Building the Kantorovich potential of three electrons on 8 sites of a triangular lattice

A finite lattice model has three electrons, at most one per site. Along two unit vectors at 60°, the sites are A (3,0), B (1,1), C (2,1), D (3,1), E (0,2), F (1,2), G (2,2), H (1,3):

      A
   B C D
  E F G
     H

The Coulomb pair energy 60/r is rounded to w = 60, 35, 30, 23 at squared distances r² = 1, 3, 4, 7. The mean occupations are ρ = A 0.2, B 0.4, C 0.6, D 0.2, E 0.2, F 0.6, G 0.6, H 0.2. A plan is a mixture of configurations (lists of occupied sites) with these means, and V is the least mean repulsion of any plan. No quantum state with these occupations has less.

The pair energies are
   B  C  D  E  F  G  H
A 35 60 60 23 30 35 23
B    60 30 60 60 35 30
C       60 35 60 60 35
D          23 35 60 30
E             60 30 35
F                60 60
G                   60

Given any potential u on the sites, call a configuration's repulsion minus its sum of u its net energy. If c is the lowest of the 56 net energies, averaging gives V ≥ c + Σ u_i ρ_i. Start from u = 0. The lowest configuration is AEH, so V ≥ c = 23 + 23 + 35 = 81.

If every lowest configuration has at most k electrons in a set S, but ρ(S) > k, raising u on S by δ gains δ(ρ(S) − k), until a fuller configuration ties. Each step scans many sets for an S with a large gain. It lists the configurations that are lowest, then one that ties with them soonest and its present net energy.
1. S = CF has ρ = 1.2 but gets none from AEH. CEH has 1 there, at 105, so δ = 24. Now u = (0, 0, 24, 0, 0, 24, 0, 0), c = 81, V ≥ 109.8.
2. S = BCFG has ρ = 2.2 but gets at most 1 from AEH, CEH. ABF has 2 there, at 125 − 24 = 101, so δ = 20. Now u = (0, 20, 44, 0, 0, 44, 20, 0), c = 61, V ≥ 133.8.
3. S = BCFG has ρ = 2.2 but gets at most 2 from ABF, AFG, BCH, BDF, CEG, CEH. BCG has 3 there, at 155 − 20 − 44 − 20 = 71, so δ = 10. Now u = (0, 30, 54, 0, 0, 54, 30, 0), c = 41, V ≥ 135.8.
4. S = CF has ρ = 1.2 but gets 1 from ABF, AFG, BCG, BCH, BDF, BFG, CEG. ACF has 2 there, at 150 − 54 − 54 = 42, so δ = 1. Now u = (0, 30, 55, 0, 0, 55, 30, 0), c = 40, V ≥ 136.

The lowest configurations can now be mixed into ρ, and such a plan attains the bound:
probability | configuration | repulsion | sum of u
0.2 | AFG | 30 + 35 + 60 = 125 | 85
0.2 | BCH | 60 + 30 + 35 = 125 | 85
0.2 | BDF | 30 + 60 + 35 = 125 | 85
0.2 | CEG | 35 + 60 + 30 = 125 | 85
0.2 | CFG | 60 + 60 + 60 = 180 | 140
Hence V = 0.2·125 + 0.2·125 + 0.2·125 + 0.2·125 + 0.2·180 = 136, which is 53.36 below the mean field, Σ_{i<j} w_ij ρ_i ρ_j = 189.36. Relative to that 53.36, the gap was 103% initially, 49% after step 1, 4.1% after step 2 and 0.37% after step 3.

Other starting points would have given:
trial potential | u, rounded | lowest | V ≥ | gap
the Hartree potential Σ_{j≠i} w_ij ρ_j | 110, 124, 134, 128, 115, 133, 123, 123 | BDH | 93.8 | 79%
the Fermi–Amaldi potential, 2/3 of Σ_{j≠i} w_ij ρ_j | 73, 83, 89, 85, 77, 89, 82, 82 | BDH | 92.6 | 81%
the potential of ρ less the one unit of charge nearest the site (its own first) | 62, 88, 110, 80, 67, 109, 99, 75 | BDH | 129.8 | 12%